Rydberg blockade on a 7×4 array, at detuning Δ = −1

28 atoms sit on a square grid of spacing 1:
  1  2  3  4
  5  6  7  8
  9 10 11 12
 13 14 15 16
 17 18 19 20
 21 22 23 24
 25 26 27 28
A radius of 2.1 blockades 115 pairs. No such pair may be doubly excited. In units of half the Rabi frequency, H = −Σ σˣᵢ − Δk on the allowed configurations, where k counts excited atoms and Δ = −1. Bound the lowest energy E₀.

Bounds, including those on Hψ/ψ, ⟨k⟩ and the cliques' levels, are rounded outwards (lower ones down, upper ones up). Widths come from the printed bounds.

Keeping the blockade only inside the cliques {1,2,3,6}, {4,7,8,12}, {5,9,10}, {11,14,15,16,19}, {13,17,18,21}, {20,23,24,28}, {22,25,26,27} enlarges the space, which can only lower the energy. Each clique is then a superatom whose drive grows as √size, with lowest level −(−1 + √(1 + 4×5))/2 > −1.792, −(−1 + √(1 + 4×4))/2 > −1.562 and −(−1 + √(1 + 4×3))/2 > −1.303, so E₀ ≥ −1.792 − 5×1.562 − 1.303 = −10.905.

Off-diagonal elements are ≤ 0, so E₀ ≥ min Hψ/ψ for any ψ > 0 (Barta). The N(k) configurations with k excitations leave at most F(k) atoms free to be excited. Take ψ = 0.37ᵏ. Then Hψ/ψ (last column) is lowest for an excited set that leaves the most free:
k | N | such a set | its free atoms | F | −k/0.37 + k − 0.37F ≥
0 | 1 | {} | {1…28} | 28 | −10.36
1 | 28 | {1} | {4,7,8,10…28} | 22 | −9.85
2 | 263 | {1,4} | {10,11,13…28} | 18 | −10.07
3 | 1012 | {1,4,10} | {16,17,19…28} | 12 | −9.55
4 | 1588 | {1,4,10,16} | {17,21,22,23,25,26,27,28} | 8 | −9.78
5 | 876 | {1,4,10,16,17} | {23,26,27,28} | 4 | −10
6 | 115 | {1,4,10,16,17,23} | {} | 0 | −10.22
So this ψ gives E₀ ≥ −10.36. From above, ψ = 0.3ᵏ weights the rows by N×0.09ᵏ, mostly k = 0 (15.39%), k = 1 (38.78%), k = 2 (32.79%), k = 3 (11.35%) and k = 4 (1.60%). The unrounded weights give ⟨k⟩ ≥ 1.45238, so E₀ ≤ −(−1 + 2/0.3)⟨k⟩ ≤ −8.23.

Now let ψ be any function of k. Barta gives E₀ ≥ −9.87 if every ratio r(k) = ψ(k+1)/ψ(k) has F(k)r(k) ≤ 9.87 + k − k/r(k−1). Rounding each down:
  r(0) = 9.87/28 → 0.3525
  r(1) = (9.87 + 1 − 1/0.3525)/22 → 0.3651
  r(2) = (9.87 + 2 − 2/0.3651)/18 → 0.3551
  r(3) = (9.87 + 3 − 3/0.3551)/12 → 0.3684
  r(4) = (9.87 + 4 − 4/0.3684)/8 → 0.3765
  r(5) = (9.87 + 5 − 5/0.3765)/4 → 0.3974
and finally 9.87 + 6 − 6/0.3974 ≈ 0.77 ≥ 0. This is a tridiagonal eigenproblem with squared off-diagonals (k+1)F(k) = 28, 44, 54, 48, 40, 24. Rayleigh's upper bound replaces F(k) by its mean (k+1)N(k+1)/N(k), giving 28, 2²×263/28 ≈ 37.6, 3²×1012/263 ≈ 34.6, 4²×1588/1012 ≈ 25.1, 5²×876/1588 ≈ 13.8, 6²×115/876 ≈ 4.73.

Or each excited atom brings its own factor:
atoms | neighbours | factor | true occupation ≈
1, 4, 25, 28 | 1: {2,3,5,6,9} | 0.44 | 0.10
2, 3, 26, 27 | 2: {1,3…7,10} | 0.35 | 0.06
5, 8, 21, 24 | 5: {1,2,6,7,9,10,13} | 0.38 | 0.07
9, 12, 17, 20 | 9: {1,5,6,10,11,13,14,17} | 0.38 | 0.06
13, 16 | 13: {5,9,10,14,15,17,18,21} | 0.38 | 0.06
6, 7, 22, 23 | 6: {1,2,3,5,7…11,14} | 0.31 | 0.04
10, 11, 18, 19 | 10: {2,5,6,7,9,11…15,18} | 0.31 | 0.04
14, 15 | 14: {6,9,10,11,13,15…19,22} | 0.38 | 0.04
Of the 3883 configurations, none is worse than the first of these three:
  {1,4,11,13,20,22} excited, none free: 6 − 2/0.44 − 2/0.31 − 2/0.38 ≥ −10.261
  {4,6,13,16,23,25} excited, none free: 6 − 2/0.44 − 2/0.31 − 2/0.38 ≥ −10.261
  {4,5,11,18,24,25} excited, none free: 6 − 2/0.44 − 2/0.38 − 2/0.31 ≥ −10.261
So E₀ ≥ −10.261, against −10.36 with one factor.

Barta's and Rayleigh's bounds, each optimized separately, with parameters counted after symmetry and widths relative to the 8.3432 that driving provably gains:
  ψ(k), from the two tridiagonal eigenvalues (6 parameters): [−9.8677, −8.2538], 19%
  a factor per excited atom (8 parameters): [−10.2203, −8.3180], 23%
  × a function of k (13 parameters, 0.1 s): [−9.1866, −8.3263], 10%
  × a factor per free atom (21 parameters, 0.3 s): [−8.4505, −8.3425], 1.3%
  × pair factors at distance 2 in the blockade graph (60 parameters, 0.8 s): [−8.3858, −8.3427], 0.52%
  eigenvector (all 3883 configurations): [−8.3433, −8.3432]

Elsewhere ψ(k) gives [−5.52, −5.03] at Δ = −4, [−12.37, −10.04] at Δ = 0, [−19.51, −15.65] at Δ = 2 and [−121.19, −120.23] at Δ = 20. For large Δ the ends approach −6Δ − 24/Δ and −6Δ − 4.73/Δ.